Sharing the field among bonds: the XYZ model in a field on a graph of six sites and six bonds

Each site has a spin ½ with Pauli matrices X, Y, Z, and a string is a product of these. Enclose the lowest eigenvalue E₀ of
  (a) H = −3X₁X₂ + Y₁Y₂ + 2Z₁Z₂ − 2X₂X₃ − Z₂Z₃ − 3X₃X₄ − Y₃Y₄ − 3X₃X₅ − Y₃Y₅ − Z₃Z₅ − 3X₄X₅ + Y₄Y₅ − Z₄Z₅ − 3X₅X₆ + Y₅Y₆ − Z₅Z₆ − 8Z₁ − 6Z₂ − 3Z₃ − 8Z₄ − 6Z₅ − 8Z₆
  (b) H = −17X₁X₂ − 7Y₁Y₂ + Z₁Z₂ − 10X₂X₃ − 5Y₂Y₃ − Z₂Z₃ − 10X₃X₄ − 5Y₃Y₄ − Z₃Z₄ − 9X₃X₅ − 4Y₃Y₅ − 10X₄X₅ − 5Y₄Y₅ − Z₄Z₅ − 9X₅X₆ − 4Y₅Y₆ − 12Z₁ − 18Z₂ − 18Z₃ − 12Z₄ − 18Z₅ − 6Z₆
  (c) H = −3X₁X₂ + 2Z₁Z₂ − 4X₂X₃ − Z₂Z₃ − 3X₃X₄ − Z₃Z₄ − 4X₃X₅ − 3X₄X₅ − 5X₅X₆ − Y₅Y₆ + 2Z₅Z₆ − 6Z₁ − 8Z₂ − 6Z₃ − 6Z₄ − 6Z₅ − 8Z₆

Bounds are rounded outwards (lower ones down, upper ones up). Percentages come from the rounded numbers as printed.

(a) Giving each term its own lowest eigenvalue, E₀ ≥ −67. On one bond, ZZ = q = ±1 is conserved, so YY = −qXX and the second Z is q times the first. That leaves two anticommuting strings, so xXX + yYY + zZZ with fields −b and −b′ has the lowest level qz − √((x − qy)² + (b + qb′)²), listed below for q = 1 and then −1. Each site's field may be divided among its bonds so as to raise the total. Split H into the left sides of
  −3X₁X₂ + Y₁Y₂ + 2Z₁Z₂ − 8Z₁ − 2Z₂ ≥ min(2 − √(4² + 10²), −2 − √(2² + 6²)) = 2 − 2√29
  −2X₂X₃ − Z₂Z₃ − 4Z₂ ≥ min(−1 − √(2² + 4²), 1 − √(2² + 4²)) = −1 − 2√5
  −3X₃X₄ − Y₃Y₄ − (3/2)Z₃ − (5/2)Z₄ ≥ min(−√(2² + 4²), −√(4² + 1²)) = −2√5
  −3X₃X₅ − Y₃Y₅ − Z₃Z₅ − (3/2)Z₃ − (5/2)Z₅ ≥ min(−1 − √(2² + 4²), 1 − √(4² + 1²)) = −1 − 2√5
  −3X₄X₅ + Y₄Y₅ − Z₄Z₅ − (11/2)Z₄ − 3Z₅ ≥ min(−1 − √(4² + (17/2)²), 1 − √(2² + (5/2)²)) = −1 − √353/2
  −3X₅X₆ + Y₅Y₆ − Z₅Z₆ − (1/2)Z₅ − 8Z₆ ≥ min(−1 − √(4² + (17/2)²), 1 − √(2² + (15/2)²)) = −1 − √353/2
So E₀ ≥ −2 − 6√5 − 2√29 − √353 ≥ −44.9751.

For an upper bound, take these blocks side by side (unnormalized, with Z = 1 on ↑):
  7|↑↑↑⟩ + |↑↓↓⟩ + |↓↓↑⟩ on sites 1, 2 and 3, with ⟨Z₁⟩ = ⟨Z₃⟩ = ⟨Z₁Z₂⟩ = ⟨Z₂Z₃⟩ = 49/51, ⟨Z₂⟩ = 47/51, ⟨X₃⟩ = ⟨Y₃⟩ = 0, ⟨X₁X₂⟩ = ⟨X₂X₃⟩ = 14/51, ⟨Y₁Y₂⟩ = −14/51
  7|↑↑↑⟩ + |↑↓↓⟩ + |↓↓↑⟩ on sites 4, 5 and 6, with ⟨X₄⟩ = ⟨Y₄⟩ = ⟨X₅⟩ = ⟨Y₅⟩ = 0, ⟨Z₄⟩ = ⟨Z₆⟩ = ⟨Z₄Z₅⟩ = ⟨Z₅Z₆⟩ = 49/51, ⟨Z₅⟩ = 47/51, ⟨X₄X₅⟩ = ⟨X₅X₆⟩ = 14/51, ⟨Y₄Y₅⟩ = ⟨Y₅Y₆⟩ = −14/51
A term's mean is the product of its parts' means in the blocks. This gives ⟨H⟩ = −3·(14/51) − 14/51 + 2·(49/51) − 2·(14/51) − 49/51 − (49/51)·(47/51) − 3·(14/51) − 14/51 − 49/51 − 3·(14/51) − 14/51 − 49/51 − 8·(49/51) − 6·(47/51) − 3·(49/51) − 8·(49/51) − 6·(47/51) − 8·(49/51) ≤ −42.6893.

Hence −44.9751 ≤ E₀ ≤ −42.6893, a gap of 5.4% of the trial energy's depth below the spectrum's mean (at 0). Numerically (uncertified) E₀ ≈ −43.2975, so the lower bound has 73% of the slack.

(b) Term by term, E₀ ≥ −183. Split H into the left sides of
  −17X₁X₂ − 7Y₁Y₂ + Z₁Z₂ − 12Z₁ − 12Z₂ ≥ min(1 − √(10² + 24²), −1 − √(24² + 0²)) = −25
  −10X₂X₃ − 5Y₂Y₃ − Z₂Z₃ − 6Z₂ − 6Z₃ ≥ min(−1 − √(5² + 12²), 1 − √(15² + 0²)) = −14
  −10X₃X₄ − 5Y₃Y₄ − Z₃Z₄ − 6Z₃ − 6Z₄ ≥ −14
  −9X₃X₅ − 4Y₃Y₅ − 6Z₃ − 6Z₅ ≥ min(−√(5² + 12²), −√(13² + 0²)) = −13
  −10X₄X₅ − 5Y₄Y₅ − Z₄Z₅ − 6Z₄ − 6Z₅ ≥ −14
  −9X₅X₆ − 4Y₅Y₆ − 6Z₅ − 6Z₆ ≥ −13
So E₀ ≥ −93.

Both values of q tie on every bond, as these fields are tuned to make a product state exact. With ⟨Z⟩ = 2/3 and ⟨X⟩ = √5/3 on every site, ⟨H⟩ = −65·(5/9) − 2·(4/9) − 84·(2/3) = −93. The bounds meet, so E₀ = −93.

(c) Term by term, E₀ ≥ −69. Split H into the left sides of
  −3X₁X₂ + 2Z₁Z₂ − 6Z₁ − (5/2)Z₂ ≥ min(2 − √(3² + (17/2)²), −2 − √(3² + (7/2)²)) = 2 − 5√13/2
  −4X₂X₃ − Z₂Z₃ − (11/2)Z₂ ≥ min(−1 − √(4² + (11/2)²), 1 − √(4² + (11/2)²)) = −1 − √185/2
  −3X₃X₄ − Z₃Z₄ − (1/2)Z₃ − 4Z₄ ≥ min(−1 − √(3² + (9/2)²), 1 − √(3² + (7/2)²)) = −1 − 3√13/2
  −4X₃X₅ − (11/2)Z₃ ≥ min(−√(4² + (11/2)²), −√(4² + (11/2)²)) = −√185/2
  −3X₄X₅ − 2Z₄ − (5/2)Z₅ ≥ min(−√(3² + (9/2)²), −√(3² + (1/2)²)) = −3√13/2
  −5X₅X₆ − Y₅Y₆ + 2Z₅Z₆ − (7/2)Z₅ − 8Z₆ ≥ min(2 − √(4² + (23/2)²), −2 − √(6² + (9/2)²)) = 2 − √593/2
So E₀ ≥ 2 − 11√13/2 − √185 − √593/2 ≥ −43.6078.

For an upper bound, start from the state with Z₁ = Z₂ = Z₃ = Z₄ = Z₅ = Z₆ = 1. With c = cos θ and s = sin θ, U = exp(iθG/2) has U†PU = cP + i·sPG if P anticommutes with G. Apply U in turn for
  G = X₃Y₅, c₁ = 24/25, s₁ = −7/25
  G = Y₄X₅, c₂ = 24/25, s₂ = −7/25
  G = Y₂X₃, c₃ = 24/25, s₃ = −7/25
  G = X₅Y₆, c₄ = 24/25, s₄ = −7/25
Only products of the fixed strings have nonzero means in the starting state, so ⟨X₁X₂⟩ = 0, ⟨Z₁Z₂⟩ = ⟨Z₂⟩ = c₃ = 24/25, ⟨X₂X₃⟩ = −s₃ = 7/25, ⟨Z₂Z₃⟩ = c₁ = 24/25, ⟨X₃X₄⟩ = s₁s₂ = 49/625, ⟨Z₃Z₄⟩ = c₁c₂c₃ = 13824/15625, ⟨X₃X₅⟩ = −s₁ = 7/25, ⟨X₄X₅⟩ = −s₂ = 7/25, ⟨X₅X₆⟩ = −s₄ = 7/25, ⟨Y₅Y₆⟩ = c₁c₂s₄ = −4032/15625, ⟨Z₅Z₆⟩ = c₁c₂ = 576/625, ⟨Z₁⟩ = 1, ⟨Z₃⟩ = c₁c₃ = 576/625, ⟨Z₄⟩ = c₂ = 24/25, ⟨Z₅⟩ = c₁c₂c₄ = 13824/15625, ⟨Z₆⟩ = c₄ = 24/25. This gives ⟨H⟩ = 2·(24/25) − 4·(7/25) − 24/25 − 3·(49/625) − 13824/15625 − 4·(7/25) − 3·(7/25) − 5·(7/25) + 4032/15625 + 2·(576/625) − 6 − 8·(24/25) − 6·(576/625) − 6·(24/25) − 6·(13824/15625) − 8·(24/25) ≤ −40.4967.

Hence −43.6078 ≤ E₀ ≤ −40.4967, a gap of 7.7% of the trial energy's depth below the spectrum's mean (at 0). Numerically E₀ ≈ −41.4980, so the lower bound has 68% of the slack.